Relaxation rate of a birth–death process with division

A count n = 0, 1, 2, … rises by one at rate b(n) = 4 + n (inflow + division) and falls by one at rate d(n) = 0.25n(n − 1) + 8 min(n, 2) (pairwise competition + service). Bound the generator's gap Δ, with no cut-off on n.

Bounds are rounded outwards (lower ones down, upper ones up), and the constant B in Hardy's inequality is rounded up. Percentages come from the printed bounds.

For any observable f, the differences f(n+1) − f(n) decay under a tridiagonal matrix whose row n is −d(n), a(n) = b(n) + d(n+1), −b(n+1). Constants drop out, so its lowest level is Δ. A positive trial vector with successive ratios v(n) gives Chen's Barta-type bound Δ ≥ inf κ(n), κ = a(n) − d(n)/v(n−1) − b(n+1)v(n).
With v = 1, κ = 0.5n − 1 for n ≥ 2, and runs 7, 7.5, 0, 0.5, 1, 1.5, …. Its least value is at n = 2, and gives no bound.
With v = 3/2, κ = (n² − n + 22)/12 for n ≥ 2, and runs 4.5, 43/6, 2, 7/3, 17/6, 3.5, …. Its least value is at n = 2, so Δ ≥ 2.

From π(n+1)/π(n) = b(n)/d(n+1), the equilibrium π runs 0.577, 0.288, 0.087, 0.030, 0.011, 0.0042, …, with median 0. Hardy's inequality gives Δ ≥ 1/(4B), where B is the largest product of a tail's probability and the resistance Σ1/(πb) between it and the median. From the unrounded π, the largest is 0.423 × 0.434 for n ≥ 1. So Δ ≥ 1/(4 × 0.184) ≥ 1.35.

To force κ ≥ x, take p(n) = b(n+1)v(n) from the pivots p(n) = a(n) − x − b(n)d(n)/p(n−1):
n | b | d | a | p at x = 4, rounded down | at 4.2, up
0 | 4 | 0 | 12 | 8 | 7.8
1 | 5 | 8 | 21.5 | 12.5 | 12.2
2 | 6 | 16.5 | 23.5 | 11.5 | 11.2
3 | 7 | 17.5 | 26 | 11.3 | 10.9
4 | 8 | 19 | 29 | 11.5 | 10.9
5 | 9 | 21 | 32.5 | 12 | 11
6 | 10 | 23.5 | 36.5 | 12.9 | 11
7 | 11 | 26.5 | 41 | 14.4 | 10.3
8 | 12 | 30 | 46 | – | 6.85
9 | 13 | 34 | 51.5 | – | −17.2
As p(7) ≥ (6/5)b(8), continue with v = 6/5. Then κ(8 + j) − 4 ≥ (5j² + 111j + 168)/120 ≥ 0, so Δ ≥ 4. The pivot −17.2 shows that a finite block has a level at or below 4.2, so Δ ≤ 4.2.

The same two tests, with x optimized:
pivots kept | tail v | Δ ≥ | Δ ≤ | width over the best upper bound | seconds
2 | 14/9 | 2.00 | 8.85 | 167% | 0.03
5 | 13/9 | 3.51 | 5.29 | 43% | 0.03
7 | 8/7 | 4.068 | 4.49 | 10% | 0.03
10 | 51/50 | 4.1080 | 4.152 | 1.1% | 0.02
12 | 1 | 4.10961 | 4.1162 | 0.16% | 0.03
15 | 1 | 4.10991 | 4.11012 | 0.0051% | 0.03
17 | 1 | 4.10992 | 4.10994 | <0.001% | 0.03

So 4.10992 ≤ Δ ≤ 4.10994, a width of under 0.001% of the upper bound. Hardy reaches 33% of that bound, and v = 3/2 reaches 49%. The test function n has ⟨b⟩/Var n ≈ 4.635/0.8986, about 1.26 times that bound (uncertified).